Building Bazley's bound for ¹Σ⁺, ³Σ⁺ and ³Π in BeH₃⁵⁺ (line with spacings R, 2R/3 and R, R = 1.25 bohr)

Two electrons move in the continuum around fixed nuclei: H(1), Be, H(2) and H(3) lie on a line in that order, with spacings R, 2R/3 and R, where R = 1.25. In atomic units Ĥ = h₁ + h₂ + 1/r₁₂, with h = −∇²/2 − 1/r_H(1) − 4/r_Be − 1/r_H(2) − 1/r_H(3). Energies omit the nuclear repulsion, 4/0.8333 + 1/1.25 + 4/1.25 + 1/2.0833 + 4/2.0833 + 1/3.3333 ≈ 11.500. The point group is C∞v, of whose rotations about the z axis only multiples of 45° are used to sort the states. In each of the sectors ¹Σ⁺ (totally symmetric), ³Σ⁺ and ³Π (transforming like x), the levels are E₀ ≤ E₁ ≤ …, with each multiplet counted once. Which configurations carry the lower bound on E₀?

Bounds are rounded outwards (lower ones down, upper ones up). Gaps and percentages come from the printed numbers.

The states of h below −1.17 are counted by the eigenvalues above 1 of its Birman–Schwinger kernel. Expanding that in 2024 Sturmians, with a bound on the rest, shows that eigenvalue number 31 is at most 0.963, so there are only 30: 10×σ + 6×π + 3×δ + φ. Gaussian orbitals |i⟩ approximate those, and 6×σ + 3×π + δ more, marked °, allow for correlation. Bounds on their residuals prove h ≥ Σ eᵢ|i⟩⟨i| − 1.17(1 − P), where P projects on all 44. These are the main ones used below, with their radius about the centre of charge, their mean inverse distance from each kind of centre (which shows where they sit) and their e:

orbital | √⟨r²⟩ | ⟨1/r_H(1)⟩ | ⟨1/r_Be⟩ | ⟨1/r_H(2)⟩ | ⟨1/r_H(3)⟩ | e
1σ | 0.485 | 0.79 | 4.00 | 1.23 | 0.49 | −10.493
2σ | 1.06 | 0.68 | 1.18 | 1.68 | 0.73 | −4.804
3σ | 1.47 | 1.21 | 1.14 | 0.69 | 0.44 | −4.066
1π | 1.16 | 0.66 | 1.15 | 0.89 | 0.47 | −3.940
4σ | 1.9 | 0.44 | 0.72 | 0.77 | 1.18 | −2.899
5σ | 2.0 | 0.79 | 0.69 | 0.84 | 0.52 | −2.598
2π | 1.9 | 0.56 | 0.64 | 0.67 | 0.54 | −2.451
3π | 2.5 | 0.47 | 0.60 | 0.51 | 0.37 | −2.078
6σ | 2.7 | 0.61 | 0.61 | 0.42 | 0.30 | −2.041
8σ | 3.4 | 0.31 | 0.43 | 0.46 | 0.51 | −1.543
6π | 4.2 | 0.30 | 0.36 | 0.32 | 0.25 | −1.255
10σ | 4.5 | 0.37 | 0.38 | 0.28 | 0.23 | −1.233
12σ° | 2.2 | 0.62 | 1.20 | 0.80 | 0.52 | −0.647
7π° | 2.3 | 0.73 | 0.88 | 0.62 | 0.39 | −0.544
8π° | 2.0 | 0.55 | 1.04 | 1.21 | 0.51 | −0.305
15σ° | 1.9 | 0.80 | 2.16 | 1.09 | 0.54 | 0.092
9π° | 1.2 | 0.77 | 2.26 | 1.06 | 0.49 | 0.615
16σ° | 0.84 | 0.82 | 4.64 | 1.59 | 0.59 | 4.696

Without repulsion a configuration has its bare energy, the sum of its e. A state with an electron outside P is only known to lie above −10.493 − 1.17 = −11.663, a ceiling on every bound from these orbitals. Bazley's projection restores part of the repulsion: by Cauchy–Schwarz, 1/r₁₂ is at least the operator that is (Q r₁₂ Q)⁻¹ on a set Q of configurations and 0 elsewhere, so that replacement lowers every level. A bound is set either by an eigenvalue of the matrix inside Q or by something left outside. Q starts from the lowest configuration. Each later step adds the lowest one outside if that holds the bound down, and otherwise the one that gains most at that step. The first few give a certificate: with their bare energies D on a diagonal and a rounded matrix M ≥ Q r₁₂ Q, completing squares in D + M⁻¹ − x leaves as many negative ones as there are eigenvalues below x. That is done with the exact M⁻¹ and shown rounded, without terms under 0.0005, and rounding M and x can leave it a little below the table's row for the same configurations. The conclusions use each table's last row, and not these short certificates.

¹Σ⁺ has 16·17/2 (σ⊗σ) + 9·10/2 (π⊗π) + 4·5/2 (δ⊗δ) + 1·2/2 (φ⊗φ) = 192 configurations. From above, 256 correlated Gaussians give −18.6334, which leaves 2.3526 to recover from bare (1σ)².

added to Q | its bare energy | bound set by | E₀ ≥ | recovered
(1σ)² | −10.493 − 10.493 = −20.986 | Q's matrix | −19.156 | 77.8%
1σ 3σ | −10.493 − 4.066 = −14.559 | Q's matrix | −19.102 | 80.1%
1σ 16σ° | −10.493 + 4.696 = −5.797 | Q's matrix | −19.079 | 81.1%
1σ 15σ° | −10.493 + 0.092 = −10.401 | Q's matrix | −19.057 | 82.0%
1σ 6σ | −10.493 − 2.041 = −12.534 | Q's matrix | −19.031 | 83.1%
1σ 10σ | −10.493 − 1.233 = −11.726 | Q's matrix | −19.001 | 84.4%
1σ 4σ | −10.493 − 2.899 = −13.392 | Q's matrix | −18.989 | 84.9%
all 192 |  | Q's matrix | −18.817 | 92.2%

For the first three, with x = −19.085:

rows of M | rows of M⁻¹, to four decimals | diagonal of D + M⁻¹ − x
0.548  −0.157  −0.065 | 1.9150  0.2367  0.1886 | 0.0140
−0.157  1.329  −0.074 | 0.2367  0.7858  0.0977 | 5.3118
−0.065  −0.074  0.753 | 0.1886  0.0977  1.3539 | 14.6419

The quadratic form is about 14.642(v₃ + 0.013v₁ + 0.007v₂)² + 5.311(v₂ + 0.044v₁)² + 0.0011v₁². Outside Q nothing is below 1σ 2σ at −15.297, so E₀ ≥ −19.085, against the table's −19.079.

³Σ⁺ has 16·15/2 (σ⊗σ) + 9·8/2 (π⊗π) + 4·3/2 (δ⊗δ) = 162 configurations. From above, 256 correlated Gaussians give −14.3336, which leaves 0.9634 to recover from bare 1σ 2σ.

added to Q | its bare energy | bound set by | E₀ ≥ | recovered
1σ 2σ | −10.493 − 4.804 = −15.297 | 1σ 3σ | −14.559 | 76.6%
1σ 3σ | −10.493 − 4.066 = −14.559 | Q's matrix | −14.448 | 88.1%
1σ 5σ | −10.493 − 2.598 = −13.091 | Q's matrix | −14.432 | 89.8%
1σ 4σ | −10.493 − 2.899 = −13.392 | Q's matrix | −14.419 | 91.1%
2σ 3σ | −4.804 − 4.066 = −8.870 | Q's matrix | −14.409 | 92.2%
1σ 12σ° | −10.493 − 0.647 = −11.140 | Q's matrix | −14.405 | 92.6%
1σ 8σ | −10.493 − 1.543 = −12.036 | Q's matrix | −14.400 | 93.1%
all 162 |  | Q's matrix | −14.350 | 98.3%

For the first three, with x = −14.433:

rows of M | rows of M⁻¹, to four decimals | diagonal of D + M⁻¹ − x
1.177  −0.050  −0.238 | 0.8732  0.0288  0.1106 | 0.0092
−0.050  1.360  0.041 | 0.0288  0.7367  −0.0125 | 0.6107
−0.238  0.041  1.869 | 0.1106  −0.0125  0.5494 | 1.8914

The quadratic form is about 1.891(v₃ + 0.058v₁ − 0.007v₂)² + 0.611(v₂ + 0.048v₁)² + 0.0013v₁². Outside Q nothing is below 1σ 4σ at −13.392, so E₀ ≥ −14.433, against the table's −14.432.

³Π has 16·9 (σ⊗π) + 9·4 (π⊗δ) + 4·1 (δ⊗φ) = 184 configurations. From above, 256 correlated Gaussians give −13.4671, which leaves 0.9659 to recover from bare 1σ 1π.

added to Q | its bare energy | bound set by | E₀ ≥ | recovered
1σ 1π | −10.493 − 3.940 = −14.433 | Q's matrix | −13.582 | 88.1%
1σ 3π | −10.493 − 2.078 = −12.571 | Q's matrix | −13.558 | 90.6%
1σ 9π° | −10.493 + 0.615 = −9.878 | Q's matrix | −13.551 | 91.3%
1σ 6π | −10.493 − 1.255 = −11.748 | Q's matrix | −13.541 | 92.3%
1σ 7π° | −10.493 − 0.544 = −11.037 | Q's matrix | −13.534 | 93.1%
3σ 1π | −4.066 − 3.940 = −8.006 | Q's matrix | −13.528 | 93.7%
1σ 8π° | −10.493 − 0.305 = −10.798 | Q's matrix | −13.525 | 94.0%
all 184 |  | Q's matrix | −13.483 | 98.4%

For the first three, with x = −13.552:

rows of M | rows of M⁻¹, to four decimals | diagonal of D + M⁻¹ − x
1.176  −0.332  −0.084 | 0.8967  0.1375  0.1064 | 0.0157
−0.332  2.334  −0.217 | 0.1375  0.4584  0.1124 | 1.4394
−0.084  −0.217  0.988 | 0.1064  0.1124  1.0459 | 4.7199

The quadratic form is about 4.720(v₃ + 0.023v₁ + 0.024v₂)² + 1.437(v₂ + 0.094v₁)² + 0.0007v₁². Outside Q nothing is below 1σ 2π at −12.944, so E₀ ≥ −13.552, against the table's −13.551.

Taking out of the full Q every configuration with an orbital of one symmetry lowers the bounds by:

orbitals | ¹Σ⁺ | ³Σ⁺ | ³Π
σ | 2.169 (to bare (1σ)²) | 0.947 (to bare 1σ 2σ) | 0.950 (to bare 1σ 1π)
π | 0.060 | 0.009 | 0.950 (to bare 1σ 1π)
δ | 0.001 | under 0.001 | 0.010
φ | under 0.001 | unused | under 0.001

The full bounds took 26 s. In the vector that attains each (uncertified), the slack comes from the projected repulsion and from replacing h by e. Those two parts reach from the unrounded bound up to that vector's own true energy, and so need not add up to the gap to the Gaussians' upper bound. That gap is also given relative to the ionization energy (the ion's ground energy, from a separate trial function, less this level's upper bound: −10.489 + 18.633 = 8.144 for ¹Σ⁺, −10.489 + 14.333 = 3.844 for ³Σ⁺, −10.489 + 13.467 = 2.978 for ³Π).

sector | leading weights | true − projected repulsion | ⟨h₁ + h₂⟩ − bare | gap
¹Σ⁺ | (1σ)² 0.989, 1σ 3σ 0.0054, 1σ 2σ 0.0014 | 2.2664 − 2.0813 = 0.1851 | 0.0149 | 0.1836 (2.3%)
³Σ⁺ | 1σ 2σ 0.979, 1σ 4σ 0.0082, 1σ 5σ 0.0062 | 0.9109 − 0.9021 = 0.0088 | 0.0094 | 0.0164 (0.43%)
³Π | 1σ 1π 0.977, 1σ 3π 0.017, 1σ 2π 0.0015 | 0.9090 − 0.8990 = 0.0100 | 0.0087 | 0.0159 (0.53%)